Classical Heisenberg spins on the square-kagome lattice, with J₁, J₂, J₃ and J₅

The infinite square-kagome lattice has sites (−1,−1), (1,−1), (−1,1), (1,1) of type A and (3,0), (0,3) of type B, repeated with periods (6,0) and (0,6), with metric R² = x² + y². Each site has a classical unit vector S in three dimensions, and H = Σ J Sᵢ·Sⱼ, counting each pair once, with couplings labelled by symmetry class.

class | R² | example | pairs per site
1 | 4 | (−1,1) to (1,1), A–A | 2/3
2 | 5 | (1,1) to (3,0), A–B | 4/3
3 | 8 | (−1,−1) to (1,1), A–A | 1/3
5 | 17 | (1,1) to (−3,0), A–B | 4/3

Bound the ground-state energy per site, E₀, for (J₁, J₂, J₃, J₅) = (12, −6, 8, −7), (3, 3, 1, −1), (12, 5, 2, 2) and (4, 2, −2, −1).

Decimal bounds are rounded outwards (lower ones down, upper ones up). Gaps come from the printed bounds.

The Luttinger–Tisza method relaxes |S| = 1 on every site to ⟨|S|²⟩ = 1 on average. The energy is then a quadratic form in Fourier modes, so E₀ ≥ min λ(k), where λ is the lowest eigenvalue of Λ = ½ Σ J e^(ik·r), summed over the separations r from one sublattice to another. Here k·r = ux + vy, and the sublattices are those of (1,1), (1,−1), (−1,1), (−1,−1), (0,3) and (3,0). The nonzero upper entries are
Λ₁₂ = Λ₃₄ = (1/2)J₁ e^(−2iv)
Λ₁₃ = Λ₂₄ = (1/2)J₁ e^(−2iu)
Λ₁₄ = (1/2)J₃ e^(i(−2u−2v))
Λ₁₅ = (1/2)J₂ e^(i(−u+2v)) + (1/2)J₅ e^(i(−u−4v))
Λ₁₆ = (1/2)J₂ e^(i(2u−v)) + (1/2)J₅ e^(i(−4u−v))
Λ₂₃ = (1/2)J₃ e^(i(−2u+2v))
Λ₂₅ = (1/2)J₂ e^(i(−u−2v)) + (1/2)J₅ e^(i(−u+4v))
Λ₂₆ = (1/2)J₂ e^(i(2u+v)) + (1/2)J₅ e^(i(−4u+v))
Λ₃₅ = (1/2)J₂ e^(i(u+2v)) + (1/2)J₅ e^(i(u−4v))
Λ₃₆ = (1/2)J₂ e^(i(−2u−v)) + (1/2)J₅ e^(i(4u−v))
Λ₄₅ = (1/2)J₂ e^(i(u−2v)) + (1/2)J₅ e^(i(u+4v))
Λ₄₆ = (1/2)J₂ e^(i(−2u+v)) + (1/2)J₅ e^(i(4u+v))

Symmetric points of the zone, with some exact eigenvalues, are:
k₁ = (0°, 0°): −J₃/2 (×2), (J₃ − 2J₁)/2, 0, and two more
k₂ = (30°, 0°): −J₃/2, (J₃ − 2J₁)/2, and four more
k₃ = (30°, 30°): (J₃ − 2J₁)/2, (2J₁ + J₃)/2, and four more

For (12, −6, 8, −7), in terms of each class's mean C = ⟨Sᵢ·Sⱼ⟩, the energy per site is E = 8C₁ − 8C₂ + (8/3)C₃ − (28/3)C₅ ≥ −28. A squared sum of the spins a, b, c, … of a cluster is never negative, and averaging it over the cluster's symmetry images constrains these means. Brackets give the classes of its pairs. Elaborate squares can do better than simple ones, but are listed only where they match the best bound from λ.
On the triangle a (1,−1), b (−3,0), c (1,1) [ac in class 1; ab, bc in 5], L₁ = ⟨|a − b + c|²⟩ = 3 + 2C₁ − 4C₅ ≥ 0.
On the 5-site cluster a (−1,−1), b (1,−1), c (3,0), d (−1,1), e (1,1) [ab, ad, be, de in 1; bc, ce in 2; ae, bd in 3; ac, cd in 5], ⟨|a + b − 2c + d + e|²⟩ = 8 + 8C₁ − 8C₂ + 4C₃ − 8C₅, so L₂ = 2 + 2C₁ − 2C₂ + C₃ − 2C₅ ≥ 0.
On (1,−1), (3,0), (1,1) [ac in 1; ab, bc in 2], ⟨|a − 2b + c|²⟩ = 6 + 2C₁ − 8C₂, so L₃ = 3 + C₁ − 4C₂ ≥ 0. So E + 31/3 = L₁ + (8/3)L₂ + (2/3)L₃ ≥ 0.
In floating point, λ = −12.0499, −8, −8 at the symmetric points. The least found is −12.0499, at k₁. That is weaker than the bound so far. The eigenvector at (0°, 0°) would need |S|² = (0.45, 0.45, 0.45, 0.45, 2.10, 2.10) on the sublattices.
Lyons and Kaplan fix ⟨|S|²⟩ on each type of site, so a shift of Λ’s diagonal that sums to zero costs unit spins nothing. Adding −203/100 on A and 203/50 on B lifts the least λ to −10.0300, at every k sampled. A grid of N steps along each reciprocal period misses at most B(2π/N)²/8, where B sums bounds on Λ's second derivatives in those phases. With B = 136/9, the grid N = 512 (refined only where needed, in interval arithmetic) has the least λ = −10.0300, and so proves E₀ ≥ −10.0303, in 10 s.
Coplanar spins at azimuth k·r + φ on the site at r (one φ for each sublattice), with k = (0°, 0°), φ = (0°, 114.4°, 114.4°, 0°, 57.2°, 57.2°), all at polar angle 90° (as whenever none is given), have C = (−0.41310, 0.54171, 1, 0.54171) and E ≤ −10.0277. So −10.0303 ≤ E₀ ≤ −10.0277. Relative to the size of the upper bound, the gaps were 179% (bonds), 3.0% (squares) and 0.026% (Lyons–Kaplan).

For (3, 3, 1, −1), E = 2C₁ + 4C₂ + (1/3)C₃ − (4/3)C₅ ≥ −23/3.
On the sites of L₃, L₄ = ⟨|a + b + c|²⟩ = 3 + 2C₁ + 4C₂ ≥ 0.
On the square a (−1,−1), b (1,−1), c (−1,1), d (1,1) [ab, ac, bd, cd in 1; ad, bc in 3], ⟨|a − b − c + d|²⟩ = 4 − 8C₁ + 4C₃, so L₅ = 1 − 2C₁ + C₃ ≥ 0. So E + 13/3 = (1/3)L₁ + L₄ + (1/3)L₅ ≥ 0.
Here λ = −5/2, −4.2578, −4.2578 at the symmetric points. The least found is −4.2578, at k₂ and k₃. With B = 28/9, the grids N = 8, 64, 8192 each have the least λ = −4.2578, and so prove E₀ ≥ −4.50, −4.2616, −4.2579, in 7 s. The eigenvector at (30°, 3.3°) would need |S|² in about the ratio 0.28 : 0.28 : 0.28 : 0.28 : 0 : 1 on the sublattices.
Adding −7/9 on A and 14/9 on B lifts the least λ to −4.1046, at k₂ and k₃. With B = 28/9, the grid N = 8192 has the least λ = −4.10457, and so proves E₀ ≥ −4.1046, in 7 s.
Coplanar spins with k = (30°, 30°), φ = (0°, −30°, 150°, −60°, −165°, 105°) have C = (0, −0.7071, −1, 0.7071) and E ≤ −4.1045. So −4.1046 ≤ E₀ ≤ −4.1045. The gaps were 87% (bonds), 5.6% (squares), 3.7% (Luttinger–Tisza) and 0.0024% (Lyons–Kaplan, all from the grid and rounding).

For (12, 5, 2, 2), E = 8C₁ + (20/3)C₂ + (2/3)C₃ + (8/3)C₅ ≥ −18.
On a (1,−1), b (3,0), c (−1,1), d (1,1) [ad, cd in 1; ab, bd in 2; ac in 3; bc in 5], L₆ = ⟨|a + b + c + 2d|²⟩ = 7 + 8C₁ + 6C₂ + 2C₃ + 2C₅ ≥ 0.
On the sites of L₁, L₇ = ⟨|a + b + c|²⟩ = 3 + 2C₁ + 4C₅ ≥ 0. So E + 53/6 = (5/12)L₄ + (5/6)L₆ + (1/4)L₇ + (1 − C₃) ≥ 0.
Here λ = −11, −11, −11 at the symmetric points. The least found is −11, at every k sampled. That is weaker than the bound so far.
Adding 30/13 on A and −60/13 on B lifts the least λ to −8.6978, at k₁. With B = 52/9, the grid N = 8192 has the least λ = −8.69779, and so proves E₀ ≥ −8.6978, in 1 s.
Coplanar spins with k = (0°, 0°), φ = (0°, 146.1°, 146.1°, 0°, −107°, −107°) have C = (−0.83001, −0.29154, 1, −0.29154) and E ≤ −8.6944. So −8.6978 ≤ E₀ ≤ −8.6944. The gaps were 107% (bonds), 1.6% (squares) and 0.039% (Lyons–Kaplan).

For (4, 2, −2, −1), E = (8/3)C₁ + (8/3)C₂ − (2/3)C₃ − (4/3)C₅ ≥ −22/3.
On the sites of L₁, L₈ = ⟨|2a − b + 2c|²⟩ = 9 + 8C₁ − 8C₅ ≥ 0.
On the sites of L₃, L₉ = ⟨|2a + b + 2c|²⟩ = 9 + 8C₁ + 8C₂ ≥ 0.
On the sites of L₂, L₁₀ = ⟨|b + c + e − a − d|²⟩ = 5 + 4C₂ − 4C₃ − 4C₅ ≥ 0. So E + 23/6 = (1/12)L₈ + (1/4)L₉ + (1/6)L₁₀ ≥ 0.
Here λ = −5, −5, −5 at the symmetric points. The least found is −5, at every k sampled. That is weaker than the bound so far.
Adding 7/6 on A and −7/3 on B lifts the least λ to −23/6, at every k sampled.
Coplanar spins with k = (28.4°, 28.4°), φ = (0°, −95.4°, −95.4°, 169.2°, 84.6°, 84.6°) have C = (−0.8846, −0.2372, 0.7825, 0.2275) and E ≤ −3.8164. Noncoplanar spins with k = (30°, 30°), φ = (0°, 150°, −30°, −60°, 105°, −165°) and polar angles (159.3°, 20.7°, 20.7°, 159.3°, 90°, 90°) have C = (−0.87506, −0.24994, 0.75011, 0.24994) and E ≤ −3.8333. So −23/6 ≤ E₀ ≤ −3.8333. The gaps were 91% (bonds) and 0.00087% (squares, at the level of rounding).